Order of two Bloch levels at k = (1/2, 0) in an oblique lattice with plane group p2

A particle in the infinite continuum has H = −∇² + V, with

V = −0.3 C₁ − 0.3 C₂
C₁ = cos x
C₂ = cos y

The coordinates are the phases bᵢ·r of the cell's reciprocal basis, so ∇² = ∂x² + 0.5∂x∂y + 1.5∂y², with energies in units of ħ²b₁²/2m. Reciprocal vectors G = (h, j) have integer entries, and |G|² = h² + 0.5hj + 1.5j².

At Bloch vector k = (1/2, 0), sector A is even under (x, y) → (−x, −y). Sector B is odd under (−x, −y). Bound their lowest levels, E_A and E_B, and Δ = E_B − E_A.

Bounds are rounded outwards (lower ones down, upper ones up). Percentages, and bounds on Δ for this V, come from the printed numbers.

Term by term, V ≥ v = −(0.3×1 + 0.3×1) = −0.6.

Sector A has symmetrized waves of kinetic energy 0.25, 1.5, 2, …, of which six are needed.

function | kinetic energy t | mean square
f₁ = cos(x/2) | 0.25 | 1/2
f₂ = cos(x/2 − y) | 1.5 | 1/2
f₃ = cos(x/2 + y) | 2 | 1/2
f₄ = cos(3x/2) | 2.25 | 1/2
f₅ = cos(3x/2 − y) | 3 | 1/2
f₆ = cos(x/2 − 2y) | 5.75 | 1/2

C₁f₁ = (1/2) f₁ + (1/2) f₄
C₂f₁ = (1/2) f₂ + (1/2) f₃
Vf₁ = −0.15 f₁ − 0.15 f₂ − 0.15 f₃ − 0.15 f₄
C₁f₂ = (1/2) f₃ + (1/2) f₅
C₂f₂ = (1/2) f₁ + (1/2) f₆
Vf₂ = −0.15 f₁ − 0.15 f₃ − 0.15 f₅ − 0.15 f₆

So f₁ has energy θ = 0.25 − 0.15 = 0.1, and squared couplings (after normalization) w₂ = 0.15² = 0.0225, w₃ = 0.15² = 0.0225 and w₄ = 0.15² = 0.0225. Orthogonal to f₁ and f₂, H ≥ t + v ≥ 2 − 0.6 = 1.4. So E = 0.0497 is a lower bound if the Schur complement of H − E on f₁ and f₂ is nonnegative. Each other function lowers that by at most the product of its couplings over t + v − E, which leaves 1/2 × [[a, b], [b, c]], with
a = 0.0503 − 0.0225/1.3503 − 0.0225/1.6003 ≥ 0.01957
c = 1.4503 − 0.0225/1.3503 − 0.0225/2.3503 − 0.0225/5.1003 ≥ 1.41965
|b| = |−0.15 − 0.0225/1.3503| ≤ 0.16667
As a > 0 and ac ≥ b², E_A ≥ 0.0497. From above, f₁ + u f₂ has energy (0.1 − 0.3 u + 1.5 u²)/(1 + u²), and u = 0.11 gives E_A ≤ 0.0842.

Sector B starts at t = 0.25, 1.5, 2, …, of which six are needed.

function | t | mean square
g₁ = sin(x/2) | 0.25 | 1/2
g₂ = sin(x/2 − y) | 1.5 | 1/2
g₃ = sin(x/2 + y) | 2 | 1/2
g₄ = sin(3x/2) | 2.25 | 1/2
g₅ = sin(3x/2 − y) | 3 | 1/2
g₆ = sin(x/2 − 2y) | 5.75 | 1/2

C₁g₁ = −(1/2) g₁ + (1/2) g₄
C₂g₁ = (1/2) g₂ + (1/2) g₃
Vg₁ = 0.15 g₁ − 0.15 g₂ − 0.15 g₃ − 0.15 g₄
C₁g₂ = −(1/2) g₃ + (1/2) g₅
C₂g₂ = (1/2) g₁ + (1/2) g₆
Vg₂ = −0.15 g₁ + 0.15 g₃ − 0.15 g₅ − 0.15 g₆

Here θ = 0.25 + 0.15 = 0.4, and w₂ = 0.15² = 0.0225, w₃ = 0.15² = 0.0225 and w₄ = 0.15² = 0.0225. Keeping g₁ and g₂, with E = 0.3465 below 2 − 0.6:
a = 0.0535 − 0.0225/1.0535 − 0.0225/1.3035 ≥ 0.01488
c = 1.1535 − 0.0225/1.0535 − 0.0225/2.0535 − 0.0225/4.8035 ≥ 1.1165
|b| = |−0.15 + 0.0225/1.0535| ≤ 0.12865
As a > 0 and ac ≥ b², E_B ≥ 0.3465. From above, g₁ + u g₂ has energy (0.4 − 0.3 u + 1.5 u²)/(1 + u²), and u = 0.13 gives E_B ≤ 0.3800.

So far 0.2623 ≤ Δ ≤ 0.3303, which already puts A lower. Now let P project on a sector's n functions of least kinetic energy, listed above or not. Ritz's upper bound ignores the rest. Schur's lower bound keeps the couplings to them, but lowers V to −0.6 among them. Aronszajn's lowers W = V + 0.6 ≥ 0 to WP(PWP)⁻¹PW, and also bounds the second level, which Temple's inequality needs.

sector | n | Ritz (upper) | Schur | Aronszajn | Temple | (upper − best lower)/splitting | time
A | 1 | 0.100 | 0.043 | 0.049 | 0.021 | 17% | 2 ms
A | 3 | 0.070 | 0.055 | 0.056 | 0.053 | 4.7% | 2 ms
A | 7 | 0.059432 | 0.059382 | 0.059383 | 0.059225 | 0.016% | 2 ms
A | 16 | 0.05938687 | 0.05938683 | 0.05938683 | 0.05938664 | 1.3×10⁻⁵% | 2 ms
B | 1 | 0.400 | 0.323 | 0.329 | 0.278 | 24% | 2 ms
B | 3 | 0.370 | 0.352 | 0.352 | 0.348 | 6.0% | 1 ms
B | 7 | 0.357409 | 0.357357 | 0.357358 | 0.357150 | 0.017% | 1 ms
B | 16 | 0.35736248 | 0.35736244 | 0.35736244 | 0.35736217 | 1.3×10⁻⁵% | 2 ms

Hence 0.29797557 ≤ Δ ≤ 0.29797565, and A is lower. Among all the levels at this k (uncertified), E_A is band 1 and E_B is band 2.

First-order perturbation theory gives Δ = 0.3. Second order gives 0.1 − 0.0225/1.25 − 0.0225/1.75 − 0.0225/2 ≈ 0.05789 for A, which is provably too low, by about 0.50% of |Δ|. For B it gives 0.4 − 0.0225/1.25 − 0.0225/1.75 − 0.0225/2 ≈ 0.35789, which is provably too high, by about 0.18% of |Δ|.

By Hellmann–Feynman, ⟨C⟩ is a level's slope in that term's amplitude. The means in the converged states are uncertified, and the last column is proved.

term | mean in f₁ | in state A | in g₁ | in state B | Δ without the term
C₁ | 1/2 | 0.57 | −1/2 | −0.42 | [−0.000001, 0.000001]
C₂ | 0 | 0.20 | 0 | 0.20 | [0.298, 0.299]